A ring of 19 squares around 1/10 of a flux quantum

· · A B · ·
· · C D E ·
F G H I J K
L M N ○ O ·
· P Q R S ·

A flux f = 1/10 threads the hole ○, and the lettered unit squares are field-free, with Neumann walls. Bound the lowest eigenvalue λ₁ of the continuum magnetic Laplacian.

Bounds, including those on the difference between two levels, are rounded outwards (lower ones down, upper ones up). Gaps and that difference come from the printed bounds.

For an upper bound, let ψ have constant modulus, and let its phase change only across the strips from the hole to the outside: O and R of length 1; BDI and LMN of length 3. They add like resistors, to Σ1/length = 8/3, so λ₁ ≤ (π/5)²/(19×8/3) ≤ 0.00780.

From below, split ψ into its means on the squares and a remainder, which costs at least π². That gives 1/λ₁ ≤ 1/a + 1/π², where a is the lowest level of the squares' graph Laplacian, with the phase π/5 on QR. Less 0.00311, that matrix has these Gaussian pivots:

square | neighbours | diagonal | pivot
A | B C | 1.99689 | 1.997
B | A D | 1.99689 | 1.496
C | A D H | 2.99689 | 2.328
D | B C E I | 3.99689 | 2.563
E | D J | 1.99689 | 1.607
F | G L | 1.99689 | 1.997
G | F H M | 2.99689 | 2.496
H | C G I N | 3.99689 | 3.008
I | D H J | 2.99689 | 1.969
J | E I K O | 3.99689 | 2.507
K | J | 0.99689 | 0.598
L | F M | 1.99689 | 1.376
M | G L N P | 3.99689 | 2.398
N | H M Q | 2.99689 | 1.803
O | J S | 1.99689 | 1.278
P | M Q | 1.99689 | 1.405
Q | N P R | 2.99689 | 1.191
R | Q S | 1.99689 | 1.157
S | O R | 1.99689 | 0.00018

All 19 are positive, so a > 0.00311 and λ₁ ≥ 0.00310. On Crouzeix–Raviart triangles of diameter h:

h | edges | Liu's bound | linear Ritz | gap/Ritz | time
1 | 127 | 0.00342 | 0.00451 | 24% | 10 ms
1/2 | 482 | 0.00370 | 0.00414 | 11% | 20 ms
1/4 | 1876 | 0.00382 | 0.00400 | 4.5% | 50 ms
1/8 | 7400 | 0.003871 | 0.003941 | 1.8% | 0.2 s

Given Liu's bound on a higher level, Lehmann–Goerisch with quartic elements encloses two.

f | graph bound | given | λ₁ | λ₂ | strips' bound
1/12 | 0.00216 | λ₃ ≥ 0.443 | 0.002719 to 0.002720 | 0.2862 to 0.2863 | π²/1824 ≤ 0.00542
1/10 | 0.00310 | λ₃ ≥ 0.446 | 0.003905 to 0.003906 | 0.2823 to 0.2824 | 3π²/3800 ≤ 0.00780
1/6 | 0.00852 | λ₃ ≥ 0.462 | 0.01067 to 0.01068 | 0.2624 to 0.2625 | π²/456 ≤ 0.0217
1/4 | 0.0184 | λ₃ ≥ 0.484 | 0.02316 to 0.02317 | 0.2328 to 0.2329 | 3π²/608 ≤ 0.0487
1/3 | 0.0308 | λ₃ ≥ 0.503 | 0.03858 to 0.03860 | 0.2033 to 0.2034 | π²/114 ≤ 0.0866
5/12 | 0.0425 | λ₃ ≥ 0.516 | 0.05333 to 0.05334 | 0.1795 to 0.1796 | 25π²/1824 ≤ 0.136
1/2 | 0.0478 | λ₃ ≥ 0.521 | 0.06009 to 0.06010 | 0.1696 to 0.1697 | 3π²/152 ≤ 0.195

At f = 1/2 they avoid crossing by 0.109 to 0.110, and the lower quartic state has these probabilities, in percent and uncertified:

  ·   · 8.0 7.7   ·   ·
  ·   · 7.4 6.7 5.8   ·
7.5 7.1 6.5 5.6 4.2 4.2
7.2 6.2 5.1   ○ 1.3   ·
  · 5.2 3.4 0.8 0.1   ·